The ²F terms of h¹⁹ with Coulomb repulsion on a sphere: a test of Hund's first rule by pair counting

19 electrons occupy the 22 states of one l = 5 shell, without spin–orbit coupling. With n_λ the number of pairs of orbital angular momentum λ,
H = 100 n₀ + 24 n₁ + 26 n₂ + n₃ + 4 n₄ − 11 n₅ − 5 n₆ − 16 n₇ − 5 n₈ − 14 n₉ + 21 n₁₀,
scaled and rounded from Coulomb repulsion on a sphere's surface, less its monopole part. Bound E, the lowest of the two ²F terms, and compare it with the term that Hund's rules pick.

Bounds are rounded outwards (lower ones down, upper ones up), and the distance to Hund's term up. Gaps and percentages come from the printed numbers.

Hund's term ⁴Q occurs once and contains the determinant with m = 5, …, −5 up and m = 5, 4, 3, 2, 1, 0, −1, −2 down. That has n₀ = 8/11, n₁ = 72/11, n₂ = 40/11, n₃ = 168/11, n₄ = 72/11, n₅ = 24, n₆ = 104/11, n₇ ≈ 33.43, n₈ = 136/11, n₉ ≈ 43.75 and n₁₀ = 168/11, so, from the unrounded numbers, E(⁴Q) ≈ −833.96.

Minimizing ⟨H⟩ over mean n_λ ≥ 0, under conditions that every state obeys, bounds E from below. Of the 171 pairs, spin 1/2 makes Y = n₁ + n₃ + n₅ + n₇ + n₉ = S(S + 1)/2 + 3·19·17/8 = 243/2 triplets. L = 3 fixes X = 2 n₁ + 6 n₂ + 12 n₃ + 20 n₄ + 30 n₅ + 42 n₆ + 56 n₇ + 72 n₈ + 90 n₉ + 110 n₁₀ at 12 + 19·17·30 = 9702. So E ≥ −2191.5, at n₆ = 111/5, n₇ = 243/2 and n₈ = 273/10. The squares of the charge and spin multipoles of rank k ≤ 10 can't be negative: G_k = 19 + 2 Σ R_k n_λ ≥ 0 and G′_k = 57 + 2 (Σ_(λ odd) − 3 Σ_(λ even)) R_k n_λ ≥ 0, with the 6j symbol R_k = 11(−1)^λ{5 5 λ; 5 5 k}. The three holes form pairs too. In a channel of w = 2λ + 1 (singlet) or 3(2λ + 1) (triplet) states, reordering the operators counts h_λ = n_λ + w(1 − 2·19/22) ≥ 0 of them, so n₀ ≥ 8/11, n₁ ≥ 72/11, n₂ ≥ 40/11, n₃ ≥ 168/11, n₄ ≥ 72/11, n₅ ≥ 24, n₆ ≥ 104/11, n₇ ≥ 360/11, n₈ ≥ 136/11, n₉ ≥ 456/11 and n₁₀ ≥ 168/11. With v particles unpaired (the seniority), the quasi-spin Casimir gives n₀ = (19 − v)(5 − v)/44. Only v = 3 occurs here, so n₀ = 8/11.

Each step imposes the violated condition that raises the bound most. Only the closest runners-up are named, and bounds come from the unrounded minima.
1. G₂ = 19 + (390 n₀ + 351 n₁ + 277 n₂ + 176 n₃ + 60 n₄ − 55 n₅ − 149 n₆ − 198 n₇ − 174 n₈ − 45 n₉ + 225 n₁₀)/195 is −146 there. Imposing G₂ ≥ 0 gives E ≥ −1423.0, at n₄ ≈ 45.56, n₅ ≈ 38.49, n₆ ≈ 3.94 and n₉ ≈ 83.01. In its place, n₁₀ ≥ 168/11 would give −1752.2, n₁ ≥ 72/11 would give −1929.7 and n₃ ≥ 168/11 would give −1931.6.
2. G₄ = 19 + (234 n₀ + 156 n₁ + 36 n₂ − 69 n₃ − 107 n₄ − 60 n₅ + 36 n₆ + 96 n₇ + 36 n₈ − 108 n₉ + 36 n₁₀)/117 is −118 there. Imposing G₄ ≥ 0 gives E ≥ −1008.2, at n₃ ≈ 40.15, n₆ = 572/17, n₇ ≈ 37.02, n₉ ≈ 44.34 and n₁₀ = 539/34. In its place, n₁₀ ≥ 168/11 would give −1179.7, G′₉ (which was −95) would give −1195.5 and n₇ ≥ 360/11 would give −1301.6.
3. G₆ = 19 + (13260 n₀ + 3978 n₁ − 5066 n₂ − 5032 n₃ + 2040 n₄ + 5015 n₅ − 1271 n₆ − 4878 n₇ + 4614 n₈ − 1665 n₉ + 225 n₁₀)/6630 is −55.8 there. Imposing G₆ ≥ 0 gives E ≥ −941.9, at n₁ ≈ 24.63, n₃ ≈ 4.62, n₅ ≈ 7.28, n₆ = 99/2, n₇ = 930/91 and n₉ ≈ 74.75. In its place, n₅ ≥ 24 would give −944.8.
4. Imposing n₀ ≥ 8/11 gives E ≥ −899.4, at n₀ = 8/11, n₁ ≈ 23.53, n₃ ≈ 5.24, n₅ ≈ 7.23, n₆ ≈ 48.77, n₇ ≈ 10.83 and n₉ ≈ 74.67. In its place, G₁₀ (which was −24) would give −904.8.
5. G₁₀ = 19 + (352716 n₀ − 293930 n₁ + 203490 n₂ − 116280 n₃ + 54264 n₄ − 20349 n₅ + 5985 n₆ − 1330 n₇ + 210 n₈ − 21 n₉ + n₁₀)/176358 is −21.5 there. Imposing G₁₀ ≥ 0 gives E ≥ −866.8, at n₀ = 8/11, n₁ ≈ 16.27, n₄ ≈ 24.48, n₅ ≈ 9.73, n₆ ≈ 16.09, n₇ ≈ 37.80, n₉ ≈ 57.70 and n₁₀ ≈ 8.20. In its place, n₁₀ ≥ 168/11 would give −875.9.
6. Imposing n₂ ≥ 40/11 gives E ≥ −862.6, at n₀ = 8/11, n₁ ≈ 16.86, n₂ = 40/11, n₄ ≈ 13.96, n₅ ≈ 12.79, n₆ ≈ 25.41, n₇ ≈ 28.94, n₉ ≈ 62.91 and n₁₀ ≈ 5.76. In its place, G′₃ (which was −100) would give −863.4.
7. G₅ = 19 − (156 n₀ + 78 n₁ − 22 n₂ − 72 n₃ − 40 n₄ + 33 n₅ + 59 n₆ − 6 n₇ − 66 n₈ + 45 n₉ − 9 n₁₀)/78 is −49.2 there. Imposing G₅ ≥ 0 gives E ≥ −858.6, at n₀ = 8/11, n₁ = 171/10, n₂ = 40/11, n₃ ≈ 5.28, n₄ ≈ 24.49, n₆ ≈ 2.05, n₇ ≈ 38.02, n₈ ≈ 17.54, n₉ ≈ 61.10 and n₁₀ ≈ 1.05. In its place, G′₃ (which was −92) would give −859.0.
8. Imposing n₁₀ ≥ 168/11 gives E ≥ −857.4, at n₀ = 8/11, n₁ ≈ 4.42, n₂ = 40/11, n₃ ≈ 20.83, n₅ ≈ 26.82, n₆ ≈ 17.03, n₇ ≈ 27.97, n₈ ≈ 12.83, n₉ ≈ 41.46 and n₁₀ = 168/11. In its place, n₅ ≥ 24 would give −858.6.
9. Imposing n₁ ≥ 72/11 gives E ≥ −843.6, at n₀ = 8/11, n₁ = 72/11, n₂ = 40/11, n₃ ≈ 8.13, n₄ ≈ 18.24, n₅ ≈ 22.33, n₆ = 47/8, n₇ ≈ 41.49, n₈ ≈ 5.75, n₉ ≈ 43.01 and n₁₀ = 168/11. In its place, n₄ ≥ 72/11 would give −852.5.
10. Imposing n₃ ≥ 168/11 gives E ≥ −824.6, at n₀ = 8/11, n₁ = 72/11, n₂ = 40/11, n₃ = 168/11, n₄ ≈ 6.42, n₅ ≈ 23.86, n₆ ≈ 12.40, n₇ ≈ 34.71, n₈ ≈ 11.04, n₉ ≈ 41.11 and n₁₀ = 168/11. In its place, G′₂ (which was −43) would give −832.6.
11. Imposing n₉ ≥ 456/11 gives E ≥ −821.0, at n₀ = 8/11, n₁ = 72/11, n₂ = 40/11, n₃ = 168/11, n₄ ≈ 6.81, n₅ ≈ 23.74, n₆ ≈ 12.22, n₇ ≈ 34.49, n₈ ≈ 10.84, n₉ = 456/11 and n₁₀ = 168/11. In its place, n₄ ≥ 72/11 would give −824.0.
12. Imposing n₈ ≥ 136/11 gives E ≥ −816.6, at n₀ = 8/11, n₁ = 72/11, n₂ = 40/11, n₃ = 168/11, n₄ = 259/44, n₅ ≈ 26.29, n₆ = 511/44, n₇ ≈ 31.94, n₈ = 136/11, n₉ = 456/11 and n₁₀ = 168/11. In its place, G′₃ (which was −0.88) would give −820.5.
13. Imposing n₇ ≥ 360/11 gives E ≥ −812.1, at n₀ = 8/11, n₁ = 72/11, n₂ = 40/11, n₃ = 168/11, n₄ = 75/11, n₅ = 51/2, n₆ = 235/22, n₇ = 360/11, n₈ = 136/11, n₉ = 456/11 and n₁₀ = 168/11. In its place, n₄ ≥ 72/11 would give −813.4.
Now all 31 hold. The linear program's multipliers give a certificate, in which no term after the first is negative in this sector. Using Σ n_λ = 171,
H = −8933/11 + (966/11) h₀ + (179/11) h₂ + (592/11) h₁₀ + (259/11) h₁ + (51/11) h₃ + (237/11) h₉ + (135/11) h₈ + (62/11) h₇ − (120/11) (Y − 243/2) − (9/22) (X − 9702) ≥ −8933/11.

The best ²F vector in 38 determinants, with n_λ ≈ 0.73, 6.55, 3.79, 16.10, 7.18, 24.01, 9.78, 33.39, 12.74, 41.45, 15.27, gives E ≤ −797.3. Its excess of 14.8 over −812.1 comes from the certificate's terms (multiplier times value in the unrounded state), led by (135/11)·0.377 for h₈ (31%), (51/11)·0.827 for h₃ (26%), (62/11)·0.663 for h₇ (25%) and (179/11)·0.157 for h₂ (17%). The other 1% is rounding. The linear program (10 ms) leaves a gap of 40% of 36.7, that vector's distance to ⁴Q. For O cubic in the fermion operators, O†O + OO† ≥ 0 has no three-body part. These T1 and T2 conditions (0.2 s) don't change the figure.
So 21.8 ≤ E − E(⁴Q) ≤ 36.7. The ²F terms obey Hund's first rule, as is proved from step 10 on.

Lower and upper bounds on the lowest term of each of these types, measured from ⁴Q:
term | how many | linear program | + T1, T2 | at most
²P | 1 | 25.9 | 25.9 | 26.1
²D | 2 | 24.2 | 24.2 | 26.2
²F | 2 | 21.8 | 21.8 | 36.7
²G | 3 | 18.9 | 18.9 | 24.4
²H | 4 | 17.0 | 17.0 | 22.4
²I | 3 | 14.7 | 14.7 | 33.8
²K | 3 | 12.0 | 13.1 | 17.6
²L | 3 | 11.8 | 12.3 | 15.6
²M | 2 | 11.8 | 12.1 | 21.5